Relaxation rate of a birth–death process with saturable gain

A count n = 0, 1, 2, … rises by one at rate b(n) = 16(n + 1)/(n + 5) (saturable gain) and falls by one at rate d(n) = 3n + 4 min(n, 2) (decay + service). Bound the generator's gap Δ, with no cut-off on n.

Bounds are rounded outwards (lower ones down, upper ones up), and the constant B in Hardy's inequality is rounded up. Percentages come from the printed bounds.

For any observable f, the differences f(n+1) − f(n) decay under a tridiagonal matrix whose row n is −d(n), a(n) = b(n) + d(n+1), −b(n+1). Constants drop out, so its lowest level is Δ. A positive trial vector with successive ratios v(n) gives Chen's Barta-type bound Δ ≥ inf κ(n), κ = a(n) − d(n)/v(n−1) − b(n+1)v(n).
With v = 1, κ = (3n² + 33n + 26)/[(n + 5)(n + 6)] for n ≥ 2, and runs 73/15, 115/21, 13/7, 19/9, 103/45, 133/55, …. Its least value is at n = 2, so Δ ≥ 13/7.
With v = 4/3, κ = (9n³ + 95n² + 482n + 392)/[12(n + 5)(n + 6)] for n ≥ 2, and runs 139/45, 415/84, 113/42, 3.40, 184/45, 4.77, …. Its least value is at n = 2, so Δ ≥ 113/42.

From π(n+1)/π(n) = b(n)/d(n+1), the equilibrium π runs 0.573, 0.262, 0.10, 0.040, 0.016, 0.0062, 0.0023, …, with median 0. Hardy's inequality gives Δ ≥ 1/(4B), where B is the largest product of a tail's probability and the resistance Σ1/(πb) between it and the median. From the unrounded π, the largest is 0.427 × 0.546 for n ≥ 1. So Δ ≥ 1/(4 × 0.234) ≥ 1.06.

To force κ ≥ x, take p(n) = b(n+1)v(n) from the pivots p(n) = a(n) − x − b(n)d(n)/p(n−1):
n | b | d | a | p at x = 3.9, rounded down | at 3.91, up
0 | 3.2 | 0 | 10.2 | 6.3 | 6.29
1 | 16/3 | 7 | 58/3 | 9.5074 | 9.488
2 | 48/7 | 14 | 167/7 | 9.8597 | 9.8291
3 | 8 | 17 | 28 | 10.306 | 10.254
4 | 80/9 | 20 | 287/9 | 10.738 | 10.642
5 | 9.6 | 23 | 35.6 | 11.137 | 10.943
6 | 112/11 | 26 | 431/11 | 11.511 | 11.081
7 | 32/3 | 29 | 128/3 | 11.893 | 10.842
8 | 144/13 | 32 | 599/13 | 12.372 | 9.4736
9 | 80/7 | 35 | 346/7 | 13.197 | 3.296
10 | 176/15 | 38 | 791/15 | 15.047 | −86.451
11 | 12 | 41 | 56 | – | –
As p(10) ≥ (5/4)b(11), continue with v = 5/4. Then κ(11 + j) − 3.9 ≥ (6j³ + 231j² + 2881j + 10896)/[10(j + 16)(j + 17)] ≥ 0, so Δ ≥ 3.9. The pivot −86.451 shows that a finite block has a level at or below 3.91, so Δ ≤ 3.91.

The same two tests, with x optimized:
pivots kept | tail v | Δ ≥ | Δ ≤ | width over the best upper bound | seconds
2 | 4/3 | 2.69 | 7.14 | 114% | 0.1
4 | 11/9 | 3.78 | 4.92 | 29% | 0.08
6 | 10/9 | 3.891 | 4.19 | 7.7% | 0.08
9 | 11/10 | 3.8994 | 3.928 | 0.73% | 0.08
11 | 21/20 | 3.90149 | 3.9052 | 0.095% | 0.1
13 | 21/20 | 3.90153 | 3.90193 | 0.010% | 0.1
15 | 21/20 | 3.90154 | 3.90158 | 0.0010% | 0.09

So 3.90154 ≤ Δ ≤ 3.90158, a width of 0.0010% of the upper bound. Hardy reaches 27% of that bound, and v = 4/3 reaches 69%. The test function n has ⟨b⟩/Var n ≈ 4.473/1.096, about 1.05 times that bound (uncertified).